A one-dimensional mixture of two Bose gases and two Fermi gases with contact repulsion

Spinless particles fill an infinite line, with ħ = 1, total density 1 and pair potentials λc δ(x − x′). We bound the ground-state energy per particle, E, at λ = 0.02, 0.1, 0.5 and 5.

Species | Density | Mass | c with A | c with B | c with C | c with D
A (boson) | 0.3 | 1 | 2 | 1 | 0 | 0
B (boson) | 0.2 | 1 | 1 | 6 | 4 | 2
C (fermion) | 0.4 | 1 | 0 | 4 | – | 3
D (fermion) | 0.1 | 1 | 0 | 2 | 3 | –

Bounds on E and e(γ) are rounded outwards (lower ones down, upper ones up). Gaps come from the printed numbers.

A Lieb–Liniger gas of density n, inverse mass μ and coupling g has the energy density μn³e(γ)/2, with γ = g/(μn). Here e rises from γ at weak coupling to π²/3, and is enclosed from its integral equation, at the unrounded γ. The lowest state of any symmetry is bosonic, so this is a lower bound for any set of species that share μ and g. Split H into such pieces, where the μ's of those that hold a species add to at most its 1/mass, and the g's of those that hold a pair to at most its λc. The pieces' energies add to a lower bound. Like fermions never meet, so their coupling counts as ∞.

λ | Piece | n | μ | g | γ | e(γ) ≥ | Energy
0.02 | BCD | 0.7 | 0.017 | 0.04 | 3.36 | 1.4426 | 0.00421
0.02 | AB | 0.5 | 0.56 | 0.02 | 0.0714 | 0.063657 | 0.00223
0.02 | BC | 0.6 | 0.013 | 0.04 | 5.13 | 1.7897 | 0.00251
0.02 | CD | 0.5 | 0.0036 | 0.02 | 11.1 | 2.3836 | 0.00054
0.02 | A | 0.3 | 0.44 | 0.02 | 0.152 | 0.12796 | 0.00076
0.02 | B | 0.2 | 0.41 | 0.02 | 0.244 | 0.19661 | 0.00032
0.02 | C | 0.4 | 0.9664 | ∞ | ∞ | 3.2898 | 0.10174
0.02 | D | 0.1 | 0.9794 | ∞ | ∞ | 3.2898 | 0.00161
So E ≥ 0.1139.
0.1 | BCD | 0.7 | 0.087 | 0.2 | 3.28 | 1.4239 | 0.02125
0.1 | AB | 0.5 | 0.55 | 0.1 | 0.364 | 0.27907 | 0.00959
0.1 | BC | 0.6 | 0.063 | 0.2 | 5.29 | 1.8155 | 0.01235
0.1 | CD | 0.5 | 0.018 | 0.1 | 11.1 | 2.3836 | 0.00268
0.1 | A | 0.3 | 0.45 | 0.1 | 0.741 | 0.50519 | 0.00307
0.1 | B | 0.2 | 0.3 | 0.1 | 1.67 | 0.92835 | 0.00111
0.1 | C | 0.4 | 0.832 | ∞ | ∞ | 3.2898 | 0.08759
0.1 | D | 0.1 | 0.895 | ∞ | ∞ | 3.2898 | 0.00147
So E ≥ 0.1391.
0.5 | BCD | 0.7 | 0.36 | 1 | 3.97 | 1.577 | 0.0974
0.5 | AB | 0.5 | 0.39 | 0.5 | 2.56 | 1.230 | 0.0300
0.5 | BC | 0.6 | 0.25 | 1 | 6.67 | 2.003 | 0.0541
0.5 | CD | 0.5 | 0.089 | 0.5 | 11.2 | 2.391 | 0.0133
0.5 | A | 0.3 | 0.61 | 0.5 | 2.73 | 1.279 | 0.0105
0.5 | C | 0.4 | 0.301 | ∞ | ∞ | 3.289 | 0.0317
0.5 | D | 0.1 | 0.551 | ∞ | ∞ | 3.289 | 0.0009
So E ≥ 0.237. Unused coupling: BB 0.5.
5 | BCD | 0.7 | 0.91 | 10 | 15.7 | 2.597 | 0.4053
5 | AB | 0.5 | 0.025 | 0.73 | 58.4 | 3.075 | 0.0048
5 | BC | 0.6 | 0.065 | 10 | 256 | 3.239 | 0.0227
5 | CD | 0.5 | 0.025 | 5 | 400 | 3.257 | 0.0051
5 | A | 0.3 | 0.975 | 9.27 | 31.7 | 2.912 | 0.0383
5 | D | 0.1 | 0.065 | ∞ | ∞ | 3.289 | 0.0001
So E ≥ 0.476. Unused coupling: AB 4.27, BB 9.27.

From above, a group of species shares one Lieb–Liniger wavefunction, with μ averaged over its particles and g over its pairs. Groups that overlap are independent, and add the mean field λc n n′ for each two of their species. Separate domains divide the line; n is then the density inside one, and its energy is weighted by its share.

λ | Group | Domain (share) | n | μ | g | γ | e(γ) ≤ | Energy
0.02 | A | 1 (1) | 0.3 | 1 | 0.04 | 0.133 | 0.1139 | 0.00154
0.02 | B | 1 (1) | 0.2 | 1 | 0.12 | 0.600 | 0.4259 | 0.00170
0.02 | C | 1 (1) | 0.4 | 1 | ∞ | ∞ | 3.290 | 0.10528
0.02 | D | 1 (1) | 0.1 | 1 | ∞ | ∞ | 3.290 | 0.00165
Mean field adds 0.01080, so E ≤ 0.1210.
0.1 | A | 1 (1) | 0.3 | 1 | 0.2 | 0.667 | 0.46407 | 0.00626
0.1 | B | 1 (1) | 0.2 | 1 | 0.6 | 3.00 | 1.3522 | 0.00541
0.1 | C | 1 (1) | 0.4 | 1 | ∞ | ∞ | 3.2899 | 0.10528
0.1 | D | 1 (1) | 0.1 | 1 | ∞ | ∞ | 3.2899 | 0.00164
Mean field adds 0.05400, so E ≤ 0.1726.
0.5 | A | 1 (0.76) | 15/38 | 1 | 1 | 2.53 | 1.222 | 0.0286
0.5 | C | 1 (0.76) | 10/19 | 1 | ∞ | ∞ | 3.290 | 0.1823
0.5 | D | 1 (0.76) | 5/38 | 1 | ∞ | ∞ | 3.290 | 0.0028
0.5 | B | 2 (0.24) | 5/6 | 1 | 3 | 3.60 | 1.499 | 0.1041
Mean field adds 0.0789, so E ≤ 0.397.
5 | A | 1 (0.73) | 30/73 | 1 | 10 | 24.3 | 2.813 | 0.0713
5 | CD | 1 (0.73) | 50/73 | 1 | ∞ | ∞ | 3.290 | 0.3859
5 | B | 2 (0.27) | 20/27 | 1 | 30 | 40.5 | 2.989 | 0.1640
So E ≤ 0.622.

Method | λ = 0.02 | λ = 0.1 | λ = 0.5 | λ = 5
E ≥, pieces of one species (0.03 s per λ) | 0.1101 | 0.1185 | 0.136 | 0.159
E ≥, pieces of up to two species (0.07 s) | 0.1131 | 0.1356 | 0.217 | 0.371
E ≥, pieces of up to three species (0.08 s) | 0.1139 | 0.1391 | 0.237 | 0.476
E ≥, pieces of up to four species (0.09 s) | 0.1139 | 0.1391 | 0.237 | 0.476
E ≤, all independent | 0.1210 | 0.1726 | 0.407 | 2.860
E ≤, one group | 1.6450 | 1.6450 | 1.645 | 1.645
E ≤, all apart | 0.3313 | 0.4949 | 0.832 | 1.436
E ≤, best grouping | 0.1210 | 0.1726 | 0.397 | 0.622
best gap/upper bound | 5.9% | 19% | 40% | 23%